Local energies for the Bose–Hubbard model on a wheel with six spokes

The bonds ⟨ij⟩ are 1–2, 1–6, 1–7, 2–3, 2–7, 3–4, 3–7, 4–5, 4–7, 5–6, 5–7, 6–7. N bosons have H = −Σ t(bᵢ†bⱼ + bⱼ†bᵢ) + Σ U nᵢ(nᵢ − 1)/2. Enclose the lowest eigenvalue E₀ for
  (a) N = 2; t = 1 on 1–2, 1–6, 2–3, 3–4, 4–5, 5–6 and 2 elsewhere; U = −2 on site 7 and −1 elsewhere
  (b) N = 2; t = 2; U = 3 on site 7 and −2 elsewhere
  (c) N = 2; t = 1; U = 3

Bounds are rounded outwards (lower ones down, upper ones up). Percentages come from the rounded numbers as printed.

(a) Use the symmetric wavefunction ψ of the N positions, labelled by the sites' occupations. A hop from a site with n bosons then carries a factor n. No off-diagonal element is positive, so by Perron–Frobenius some ground state is nonnegative and has every symmetry. Up to the site permutations (1 2 3 4 5 6) and (1 3)(4 6), the amplitudes (with their weights) are ψ₁ on 2000000 (6), ψ₂ on 1100000 (12), ψ₃ on 1010000 (12), ψ₄ on 1001000 (6), ψ₅ on 1000001 (12), ψ₆ on 0000002 (1). The weight w counts the configurations that share an amplitude, times N!/Π nᵢ!. H is symmetric for the squared norm Σ wψ², and ⟨H⟩ = Σ wψ(Hψ)/Σ wψ². On the amplitudes, H acts as
  (Hψ)₁ = −ψ₁ − 4ψ₂ − 4ψ₅
  (Hψ)₂ = −2ψ₁ − 2ψ₃ − 4ψ₅
  (Hψ)₃ = −2ψ₂ − 2ψ₄ − 4ψ₅
  (Hψ)₄ = −4ψ₃ − 4ψ₅
  (Hψ)₅ = −2ψ₁ − 4ψ₂ − 4ψ₃ − 2ψ₄ − 2ψ₅ − 2ψ₆
  (Hψ)₆ = −24ψ₅ − 2ψ₆
The row sums are −9, −8, −8, −8, −16, −26, so E₀ ≥ −26 (Gershgorin).

For any positive ψ, the lowest level is a weighted average of the entry-by-entry ratios Hψ/ψ, as the overlap of ψ with that nonnegative ground state shows. So the least ratio is a lower bound (Barta), while ⟨H⟩ is an upper bound. ψ = (1, 1, 1, 1, 2, 5) gives Hψ = (−13, −12, −12, −12, −26, −58), with ratios −13, −12, −12, −12, −13, −11.6. The least gives E₀ ≥ −13, and ⟨H⟩ = (−78 − 144 − 144 − 72 − 624 − 290)/(6 + 12 + 12 + 6 + 48 + 25) = −1352/109 ≤ −12.4036.

ψ = (14, 13, 13, 13, 27, 62) gives Hψ = (−174, −162, −160, −160, −336, −772), with ratios of about −12.43, −12.46, −12.31, −12.31, −12.44, −12.45. The least gives E₀ ≥ −162/13 ≥ −12.4616, and ⟨H⟩ = (−14616 − 25272 − 24960 − 12480 − 108864 − 47864)/(1176 + 2028 + 2028 + 1014 + 8748 + 3844) ≤ −12.4246.

Hence −12.4616 ≤ E₀ ≤ −12.4246, a gap of 0.35% of the trial energy's depth below the best unsymmetrized configuration (at −2). Numerically (uncertified) E₀ ≈ −12.4249, so the lower bound has over 99% of the slack.

(b) Now
  (Hψ)₁ = −2ψ₁ − 8ψ₂ − 4ψ₅
  (Hψ)₂ = −4ψ₁ − 4ψ₃ − 4ψ₅
  (Hψ)₃ = −4ψ₂ − 4ψ₄ − 4ψ₅
  (Hψ)₄ = −8ψ₃ − 4ψ₅
  (Hψ)₅ = −2ψ₁ − 4ψ₂ − 4ψ₃ − 2ψ₄ − 4ψ₅ − 2ψ₆
  (Hψ)₆ = −24ψ₅ + 3ψ₆
The row sums are −14, −12, −12, −12, −18, −21, so E₀ ≥ −21.

ψ = (2, 2, 2, 2, 3, 4) gives Hψ = (−32, −28, −28, −28, −44, −60), with ratios of about −16, −14, −14, −14, −14.67, −15. The least gives E₀ ≥ −16, and ⟨H⟩ = (−384 − 672 − 672 − 336 − 1584 − 240)/(24 + 48 + 48 + 24 + 108 + 16) = −972/67 ≤ −14.5074.

ψ = (10, 9, 9, 9, 14, 19) gives Hψ = (−148, −132, −128, −128, −204, −279), with ratios of about −14.8, −14.67, −14.22, −14.22, −14.57, −14.68. The least gives E₀ ≥ −74/5 = −14.8, and ⟨H⟩ = (−8880 − 14256 − 13824 − 6912 − 34272 − 5301)/(600 + 972 + 972 + 486 + 2352 + 361) ≤ −14.5298.

ψ = (35, 31, 30, 30, 48, 66) gives Hψ = (−510, −452, −436, −432, −698, −954), with ratios of about −14.57, −14.58, −14.53, −14.4, −14.54, −14.45. The least gives E₀ ≥ −452/31 ≥ −14.5807, and ⟨H⟩ = (−107100 − 168144 − 156960 − 77760 − 402048 − 62964)/(7350 + 11532 + 10800 + 5400 + 27648 + 4356) ≤ −14.5332.

Hence −14.5807 ≤ E₀ ≤ −14.5332, a gap of 0.38% of the trial energy's depth below the best unsymmetrized configuration (at −2). Numerically E₀ ≈ −14.5334, so the lower bound has over 99% of the slack.

(c) Now
  (Hψ)₁ = 3ψ₁ − 4ψ₂ − 2ψ₅
  (Hψ)₂ = −2ψ₁ − 2ψ₃ − 2ψ₅
  (Hψ)₃ = −2ψ₂ − 2ψ₄ − 2ψ₅
  (Hψ)₄ = −4ψ₃ − 2ψ₅
  (Hψ)₅ = −ψ₁ − 2ψ₂ − 2ψ₃ − ψ₄ − 2ψ₅ − ψ₆
  (Hψ)₆ = −12ψ₅ + 3ψ₆
The row sums are −3, −6, −6, −6, −9, −9, so E₀ ≥ −9.

ψ = (2, 2, 2, 2, 3, 4) gives Hψ = (−8, −14, −14, −14, −22, −24), with ratios of about −4, −7, −7, −7, −7.33, −6. The least gives E₀ ≥ −22/3 ≥ −7.3334, and ⟨H⟩ = (−96 − 336 − 336 − 168 − 792 − 96)/(24 + 48 + 48 + 24 + 108 + 16) = −456/67 ≤ −6.8059.

ψ = (6, 8, 9, 9, 13, 16) gives Hψ = (−40, −56, −60, −62, −91, −108), with ratios of about −6.67, −7, −6.67, −6.89, −7, −6.75. The least gives E₀ ≥ −7, and ⟨H⟩ = (−1440 − 5376 − 6480 − 3348 − 14196 − 1728)/(216 + 768 + 972 + 486 + 2028 + 256) ≤ −6.8912.

ψ = (26, 35, 38, 39, 57, 69) gives Hψ = (−176, −242, −262, −266, −394, −477), with ratios of about −6.77, −6.91, −6.89, −6.82, −6.91, −6.91. The least gives E₀ ≥ −242/35 ≥ −6.9143, and ⟨H⟩ = (−27456 − 101640 − 119472 − 62244 − 269496 − 32913)/(4056 + 14700 + 17328 + 9126 + 38988 + 4761) ≤ −6.8932.

Hence −6.9143 ≤ E₀ ≤ −6.8932, a gap of 0.31% of the trial energy's depth below the best unsymmetrized configuration (at 0). Numerically E₀ ≈ −6.8935, so the lower bound has 99% of the slack.